Extinction rate of a population with splitting and hopping

Each site of an infinite chain is empty (0) or holds a particle (1). Strings of adjacent sites change as follows:
1 → 0 at rate 1
010 → 101 at rate 0.5
10 → 01 and 01 → 10 at rate 0.25 each
Bound the gap α above the empty state: the supremum of the rates at which the mean particle number decays exponentially from every finite start.

Bounds are rounded outwards (lower ones down, upper ones up). Percentages come from the printed bounds.

Let [w] count the occurrences of a pattern w, with * for any site, and let a prime denote the expected rate of change. Empty sites can be eliminated, as in [10] = [1] − [11]. Then
[1]′ = −0.5[1] − [11] + 0.5[111]
[11]′ = −2.5[11] + 1.5[1*1] − [111] − 0.5[1*11] − 0.5[11*1] + [1111]
[1*1]′ = 0.5[1] − 0.5[11] − 4[1*1] + 1.5[111] + 1.5[1**1] − [1111] − 0.5[1**11] + 0.5[1*111] − 0.5[11**1] + 0.5[111*1]
[111]′ = −3.5[111] + 0.75[1*11] + 0.75[11*1] − [1111] − [11*11] + [11111]

Lower bounds. These equations need not close. It is enough to find a combination F, at least a multiple of the particle number, with F′ ≤ −γF in every finite configuration; then α ≥ γ.
- F = [1] has F′ = −0.5[1] − [11] + 0.5[111]. On the configurations 1, 11, 101, 111, 1001, 1011, 1101, 1111, −F′/F is 0.50, 1.00, 0.50, 1.00, 0.50, 0.83, 0.83, 1.00. In general −F′ − 0.5F = 0.5[11] + 0.5[011] ≥ 0, so α ≥ 0.5.
- F = 30[1] − 12[11] − 5[1*1] + 5[111] = 18[1] + 7[01] + 5[001] has F′ = −17.5[1] + 2.5[11] + 2[1*1] + 2[111] − 7.5[1**1] + 9.75[1*11] + 9.75[11*1] − 12[1111] + 2.5[1**11] − 2.5[1*111] + 2.5[11**1] − 5[11*11] − 2.5[111*1] + 5[11111]. On the configurations 1, 11, 101, 111, 1001, 1011, 1101, 1111, −F′/F is 0.58, 0.68, 0.60, 0.66, 0.71, 0.63, 0.63, 0.65. In general −F′ − 0.58F = 0.1[1] + 0.46[11] + 0.4[011] + 0.9[0101] + 4.75[1001] + 1.35[1100] + 2.25[00011] + 2.5[01001] + 0.25[10010] ≥ 0, so α ≥ 0.58.

Upper bounds. Ending the process once its particles span more than 3 sites only speeds the decay. The shapes 1, 11, 101, 111 then have the generator G = [[−1.5,0,0.5,0], [2,−2.5,0.5,0], [2,0.5,−4,0], [0,2,1,−3.5]]. The vector f = (21, 35, 20, 36) has −Gf = (21.5, 35.5, 20.5, 36) ≤ 1.03f, so α ≤ 1.03. Widths 2, 4, 6, 9, 12 with f optimized give 1.50, 0.802, 0.663, 0.6207, 0.6143 (the last in 3 s).

An F with F′ ≥ −γF likewise gives α ≤ γ. Linear programs over the patterns up to each length, verified in integers, give:
length | α ≥ | α ≤ | seconds
1 | 0.500 | 1.00 | 0.2
2 | 0.500 | 0.863 | 0.2
3 | 0.589 | 0.733 | 0.2
4 | 0.6055 | 0.668 | 0.2
5 | 0.6117 | 0.640 | 0.3
6 | 0.6127 | 0.627 | 0.7
8 | 0.6130 | 0.6168 | 15

So 0.6130 ≤ α ≤ 0.6143, a width of 0.21% of the upper bound. Counts of single sites reach 81% of the upper bound.